Consistent marginals for the spin-(½, 3/2, ½) Heisenberg trimerized chain

Each cell n ∈ ℤ has spins aₙ, bₙ and cₙ of lengths ½, 3/2 and ½ (ħ = 1), and

H = Σₙ [−aₙ·bₙ − bₙ·cₙ + cₙ·aₙ₊₁].

Bound the ground-state energy per cell, e, by requiring a cluster's density matrix to look translation invariant.

Gaps and percentages come from the printed, rounded numbers.

On the consecutive sites a₁, b₁, c₁, a₂, b₂, c₂ (written a₁…c₂), sharing each term equally among its copies gives

K = −(1/2) (a₁·b₁ + a₂·b₂ + b₁·c₁ + b₂·c₂) + c₁·a₂,

whose translates add up to H. The lowest sectors of K begin at −1.9620 for total spin 0 (6 multiplets), −1.944 for 1 (14) and −1.905 for 2 (15). The lowest is a root of 256λ⁴ − 384λ³ − 1152λ² + 1208λ + 111. So e ≥ −1.9620 (bounds are verified and rounded outwards). Averaged over translations, the true state has the same reduced density matrix (marginal) on a₁b₁c₁ and a₂b₂c₂, and minimizing ⟨K⟩ under that condition raises the bound to −1.9174. To see what matters, each row below requires one more operator to have the same mean on all its copies in the cluster. Each was picked for its gain and simplicity, from up to 13 tried at that step.

operator | copies' means in the previous optimal density matrix | e ≥ | part of the full gain so far
aₙ·bₙ | 0.75, 0.66 | −1.9306 | 70%
bₙ·cₙ | 0.702, 0.748 | −1.9174 | 100%

The multipliers of these conditions add terms that cancel between translates. Rounded, they give the certificate

K′ = −0.05 a₁·b₁ − 0.95 a₂·b₂ − 0.95 b₁·c₁ − 0.05 b₂·c₂ + c₁·a₂.

The lowest sectors of K′ begin at −1.9174 for total spin 0, −1.901 for 1 and −1.858 for 2. So e ≥ −1.9174.

Matrix-product states of bond dimension χ give e ≤ −1.849 (χ = 2), −1.866 (χ = 4), −1.873 (χ = 8), −1.8745 (χ = 16) and −1.8748 (χ = 32). The best product state found has −1.7500, so the correlation energy is about 0.1248. The table's three lower bounds impose no condition, equal means for the terms of H, and equal marginals. The gap from the third to −1.8748 is given relative to the correlation energy.

best cluster tried of each length | states | no condition | terms of H | marginals | gap | time
b₁…b₂ | 64 | −1.930 | −1.930 | −1.930 | 44% | 0.07 s
c₁…a₃ | 64 | −1.9174 | −1.9174 | −1.9174 | 34% | 0.07 s
a₁…c₂ | 256 | −1.9620 | −1.9174 | −1.9174 | 34% | 0.1 s
b₁…b₃ | 1024 | −1.890 | −1.890 | −1.890 | 12% | 0.4 s
a₁…b₃ | 2048 | −1.899 | −1.888 | −1.887 | 9.8% | 0.8 s
a₁…c₃ | 4096 | −1.914 | −1.887 | −1.8842 | 7.5% | 2 s

Hence −1.8842 ≤ e ≤ −1.8748. The lower bound comes from the marginals on a₁…c₃, by a separate certificate that is not printed. On a₁…c₃, operators outside H close 23% of the gap left at −1.887.

uncertified mean | optimum on 6 spins | on 9 | trial state
aₙ·bₙ | 0.721 | 0.714 | 0.712
bₙ·cₙ | 0.721 | 0.714 | 0.712
cₙ·aₙ₊₁ | −0.476 | −0.457 | −0.451

The optimum has entropy under 0.01 bits on a₁…c₂ but 2.81 on a₁b₁c₁, a drop that no translation-invariant state can have. On a₁…c₃ the drop is 0.46 bits.

With coefficient g on O = cₙ·aₙ₊₁, equal marginals within a₁…c₃ and freshly optimized trial states with χ ≤ 16 give:

g | e ≥ | e ≤ | product state | gap | ⟨O⟩ at the optimum | in the trial state
0.25 | −1.5808 | −1.5777 | −1.5625 | 20% | −0.346 | −0.334
0.5 | −1.6725 | −1.6667 | −1.6250 | 14% | −0.387 | −0.377
1 | −1.8842 | −1.8745 | −1.7500 | 7.8% | −0.457 | −0.451
1.5 | −2.127 | −2.114 | −1.875 | 5.4% | −0.511 | −0.508
2 | −2.394 | −2.380 | −2.000 | 3.7% | −0.553 | −0.552